Bounds on the magnetization curve of the spin-1/2 Heisenberg antiferromagnet on a modulated body-centred cubic lattice, J = (1, 1/2, 1/3)

Spins 1/2 sit on an infinite body-centred cubic lattice with a periodic pattern of couplings. Its 3D cell has five sites (A1, A2, B1, B2, C), and A2(−1,0,0) is A2 shifted by (−1,0,0) cells. Each cell's 20 bonds form three symmetry classes:
class 1, J₁ = 1: A1–A2, A1–A2(−1,0,0), A1–A2(0,−1,0), A1–A2(−1,−1,0) (making sheets)
class 2, J₂ = 1/2: A1–B1, A1–B1(−1,0,0), A1–B1(0,1,0), A1–B1(−1,1,0), A2–B2, A2–B2(1,0,0), A2–B2(0,−1,0), A2–B2(1,−1,0) (making sheets)
class 3, J₃ = 1/3: B1–C(0,0,−1), B1–C(1,0,−1), B1–C(0,−1,−1), B1–C(1,−1,−1), B2–C, B2–C(−1,0,0), B2–C(0,1,0), B2–C(−1,1,0) (making sheets)
H = Σ J Sᵢ·Sⱼ − h Σ Sᶻᵢ counts each bond once, with ħ = 1. Bound the ground-state energy per site e at every h ≥ 0, and the field h* at which all spins become polarized.

Decimal bounds and ranges are rounded outwards (lower ends down, upper ends up). Gaps and the trial energy's size come from the rounded bounds.

Let c₁, c₂, c₃ be the mean of ⟨S·S⟩ over each class, and m that of ⟨Sᶻ⟩, which by site letter is m = (2/5)m(A) + (2/5)m(B) + (1/5)m(C). Then e = (4/5)c₁ + (4/5)c₂ + (8/15)c₃ − hm. A piece with total spin T has Tᶻ ≤ T, so any rising line under its levels, plotted against T, is an operator inequality in Tᶻ. Averaged over the piece's symmetry copies, it holds for these means in any state. S₁, S₂, … are a piece's spins as listed, and a sum of spins shares its letter with its quantum number.

The bond A1–A2 has levels −3/4, 1/4 at T = 0, 1, so c₁ ≥ max[−3/4, 2m(A) − 3/4].
The bond A1–B1 likewise gives c₂ ≥ max[−3/4, m(A) + m(B) − 3/4].
The bond B1–C(0,0,−1) likewise gives c₃ ≥ max[−3/4, m(B) + m(C) − 3/4].
(a) On the eight-arm star {A1, A2, B1, A2(−1,0,0), A2(0,−1,0), B1(−1,0,0), B1(0,1,0), A2(−1,−1,0), B1(−1,1,0)}, K = S₂+…+S₉ and T = S₁+K give S₁·K = (1/2)T(T+1) − (1/2)K(K+1) − 3/8. Its lowest level for each T is −1, −3/2, −2, −5/2, 2 at T = 1/2, 3/2, 5/2, 7/2, 9/2, and Tᶻ averages to 5m(A) + 4m(B). So
  4c₁ + 4c₂ ≥ max[−5/2, (45/2)m(A) + 18m(B) − 73/4].
(b) The eight-arm star {C, B2, B1(0,0,1), B2(1,0,0), B2(0,−1,0), B1(−1,0,1), B1(0,1,1), B2(1,−1,0), B1(−1,1,1)} has the levels of (a), and Tᶻ averages to 8m(B) + m(C). So
  8c₃ ≥ max[−5/2, 36m(B) + (9/2)m(C) − 73/4].
(c) On the complete bipartite graph of 2 + 3 sites {A1, A1(1,0,0), A2, B1, A2(0,−1,0)}, K = S₁+S₂, L = S₃+S₄+S₅ and T = K+L give K·L = (1/2)T(T+1) − (1/2)L(L+1) − (1/2)K(K+1). Its lowest level for each T is −5/2, −1, 3/2 at T = 1/2, 3/2, 5/2, and Tᶻ averages to 4m(A) + m(B). So
  4c₁ + 2c₂ ≥ max[−5/2, 6m(A) + (3/2)m(B) − 13/4, 10m(A) + (5/2)m(B) − 19/4].
(d) On the four-arm star {A1, B1, B1(−1,0,0), B1(0,1,0), B1(−1,1,0)}, K = S₂+S₃+S₄+S₅ and T = S₁+K give S₁·K = (1/2)T(T+1) − (1/2)K(K+1) − 3/8. Its lowest level for each T is −1, −3/2, 1 at T = 1/2, 3/2, 5/2, and Tᶻ averages to m(A) + 4m(B). So
  4c₂ ≥ max[−3/2, (5/2)m(A) + 10m(B) − 21/4].

Minimizing e under these, with c₁ ≤ 1/4, c₂ ≤ 1/4, c₃ ≤ 1/4, |m(A)| ≤ 1/2, |m(B)| ≤ 1/2 and |m(C)| ≤ 1/2, gives a broken line:
h | optimal c₁, c₂, c₃ | optimal m(A), m(B), m(C) | e ≥
0 to 8/3 | −217/568, −69/284, −5/16 | 15/142, 57/142, 41/1136 | −2/3 − (1193/5680)h
8/3 to 229/60 | −217/568, −69/284, 43/284 | 15/142, 57/142, 1/2 | −893/2130 − (43/142)h
229/60 to 82/15 | −31/132, −7/132, 25/132 | 17/66, 29/66, 1/2 | −64/495 − (25/66)h
above 82/15 | 1/4, 1/4, 1/4 | 1/2, 1/2, 1/2 | 8/15 − (1/2)h
As e is concave in h, and its slope is at least −1/2, only the corners need proof, each by a positive combination of the inequalities:
  h = 0: e = (4/5)(c₁ + c₂) + (8/15)c₃ ≥ −1/2 − 1/6 = −2/3
  h = 8/3: e = (736/3195)(c₂ − m(A) − m(B)) + (8/15)(c₃ − m(B) − m(C)) + (92/355)(c₁ + c₂) + (24/355)(8c₁ + 4c₂ − 12m(A) − 3m(B)) + (16/3195)(8c₂ − 5m(A) − 20m(B)) ≥ −184/1065 − 2/5 − 23/142 − 156/355 − 56/1065 = −871/710
  h = 229/60: e = (23/100)(−m(C)) + (46/225)(c₂ − m(A) − m(B)) + (8/15)(c₃ − m(B) − m(C)) + (1/10)(8c₁ + 4c₂ − 12m(A) − 3m(B)) + (11/450)(8c₂ − 5m(A) − 20m(B)) ≥ −23/200 − 23/150 − 2/5 − 13/20 − 77/300 = −63/40
  h = 82/15: e = (14/25)(−m(C)) + (4/5)(c₁ − 2m(A)) + (52/225)(c₂ − m(A) − m(B)) + (8/15)(c₃ − m(B) − m(C)) + (16/225)(8c₂ − 5m(A) − 20m(B)) ≥ −7/25 − 3/5 − 13/75 − 2/5 − 56/75 = −11/5

Trial states give upper bounds. In the cone state the spins have azimuth 0° at A1, 180° at A2, 180° at B1, 0° at B2, 180° at C, advancing by 0°, 0° and 180° per cell along the axes, and one polar angle θ. So e ≤ −(8/15) sin²θ + (8/15) cos²θ − (1/2)h cos θ, which is least at cos θ = (15/64)h, up to 1.
State 1 has all spins up: c₁ = 1/4, c₂ = 1/4, c₃ = 1/4 and m = 1/2, so e ≤ 8/15 − (1/2)h.

The pieces are added one at a time below. Gaps are relative to 0.533, the size of the trial energy at h = 0. The last column is what the inequalities allow once e is at most the trial energy, before that is rounded.
h | e ≥ from bonds | with (a) | with (b) | with (c) | with (d) | e ≤ | gap | m over its saturated value
0 | −1.600 | −0.900 | −0.667 | −0.667 | −0.667 | −0.533 (cone) | 25% | ≤ 0.53
1 | −1.600 | −1.050 | −0.900 | −0.878 | −0.877 | −0.591 (cone) | 54% | ≤ 0.70
2 | −1.600 | −1.200 | −1.134 | −1.089 | −1.087 | −0.767 (cone) | 60% | 0.10 to 0.83
3 | −1.634 | −1.417 | −1.417 | −1.342 | −1.328 | −1.060 (cone) | 50% | 0.26 to 0.93
4 | −1.867 | −1.767 | −1.767 | −1.667 | −1.645 | −1.470 (cone) | 33% | 0.40 to 1.00
5 | −2.167 | −2.117 | −2.117 | −2.067 | −2.024 | −1.966 (state 1) | 11% | 0.66 to 1.00

Above h = 82/15 the lower bound equals the polarized state's energy, so h* ≤ 82/15. The cone is lower than that state up to h = 64/15. Small tilts εu, with u = −7, 7, 2, −2, 1 on A1, A2, B1, B2, C and reversed with each step along the third axis, do better. As Σ(uᵢ − uⱼ)² is 784, 648 and 72 by class, they change a cell's energy by ε²/2 times hΣSᵢuᵢ² − ΣJSᵢSⱼ(uᵢ − uⱼ)² = (107/2)h − 283, which is negative for h < 566/107. So 5.289 ≤ h* ≤ 5.467.